Two atoms in a one-dimensional trap with a point barrier

Atoms A and B of masses 4 and 3 move on a continuous line, each in a harmonic trap with ħ = ω = 1, at whose centre sits a fixed point barrier C. Pairs repel by gδ(x − x′), with g(AB) = 3, g(AC) = 0.5 and g(BC) = 3. E is the lowest level of even parity.

Bounds are rounded outwards (lower ones down, upper ones up). Gaps come from the printed numbers.

In mass-scaled coordinates this is a plane oscillator, where a pair of reduced mass μ makes a δ line of strength γ = g√μ: 3√(12/7) = 3.9279 for AB, 0.5√4 = 1.0000 for AC and 3√3 = 5.1962 for BC. Each ordering fills a wedge of angle φ, with cos²φ = (12/7) × 4/4² = 3/7 (49.11°) for BAC, cos²φ = (12/7) × 3/3² = 4/7 (40.89°) for ABC and φ = 90° for ACB. Free levels are 1, 3, 3, 3, 5, 5, 5, 5, …, and hard cores on all three pairs give 1 + 180°/90.00° in ACB, so 1 ≤ E ≤ 3.

In the free state with (0, 0) quanta along and across AB, √π V = 3.9279 + 1.0000 + 5.1962 ≈ 10.124, so first order estimates 1 + 10.124/√π = 6.712, beyond even the hard-core value.

Weinstein weakens each line by letting it act on only n Hermite modes. With G their free resolvent, each negative eigenvalue of 1/γ + G(ε) is a level lifted above ε. Take ε = 2.24 and the mode exp(−x²/2), which leaves 1.74 for the motion across. On one line G = Γ(−0.62)/2Γ(−0.12) = 0.20850. Between lines √π G = Σⱼ C(2j, j) 4⁻ʲ cos²ʲφ/(2j + 1 − ε):
AB and AC: −1/1.24 + (3/14)/0.76 + (27/392)/2.76 + (135/5488)/4.76 + 0.00922/6.76 + …, so the whole series gives G = −0.27781
AB and BC: −1/1.24 + (2/7)/0.76 + (6/49)/2.76 + (20/343)/4.76 + (10/343)/6.76 + …, so G = −0.20679
AC and BC: −1/1.24, so G = −0.45499.
On AB, AC and BC, 1/γ + G = [[0.25459 + 0.20850, −0.27781, −0.20679], [−0.27781, 1.00000 + 0.20850, −0.45499], [−0.20679, −0.45499, 0.19245 + 0.20850]], with eigenvalues −0.0070, 0.635 and 1.44. Of one free level under 2.24, none can stay, so E ≥ 2.24. At 2.29, [[0.509, −0.249, −0.174], [−0.249, 1.255, −0.437], [−0.174, −0.437, 0.447]] lifts zero of one, too few.

Rayleigh–Ritz with polynomials in each wedge's polar coordinates gives upper bounds. Gaps are relative to the shift from 1, about 1.49.
n | trial functions | lower | upper | gap | time
1 | 7 | 2.24 | 2.58 | 23% | 70 ms
2 | 19 | 2.469 | 2.496 | 1.8% | 80 ms
4 | 61 | 2.4881 | 2.4924 | 0.29% | 90 ms
8 | 127 | 2.4912 | 2.4924 | 0.081% | 0.13 s
16 | 271 | 2.49201 | 2.49234 | 0.022% | 0.28 s
32 | 433 | 2.49223 | 2.49234 | 0.0074% | 0.86 s
So 2.49223 ≤ E ≤ 2.49234. Eight modes give 2.194 without AB (whose trial ⟨V⟩ is 0.052), 2.135 without AC (whose trial ⟨V⟩ is 0.217) and 1.995 without BC (whose trial ⟨V⟩ is 0.090).

The same methods enclose the other low levels of this symmetry.
level | free | bounds (lower at n = 8) | all cores hard
second | 3 | [3.688515, 3.688584] | 1 + 180°/49.11° ≈ 4.665 in BAC
third | 3 | [4.3907, 4.3932] | 3 + 180°/90.00° ≈ 5.000 in ACB
fourth | 3 | [4.48037, 4.48115] | 1 + 360°/90.00° ≈ 5.000 in ACB
fifth | 5 | [5.069371, 5.069376] | 1 + 180°/40.89° ≈ 5.402 in ABC
sixth | 5 | [5.63472, 5.63491] | 3 + 180°/49.11° ≈ 6.665 in BAC

Scaling all couplings:
g(AB), g(AC), g(BC) | lower at n = 16 | upper
0.3, 0.05, 0.3 | 1.462555 | 1.462582
1.5, 0.25, 1.5 | 2.20813 | 2.20841
6, 1, 6 | 2.70404 | 2.70434
30, 5, 30 | 2.93388 | 2.93407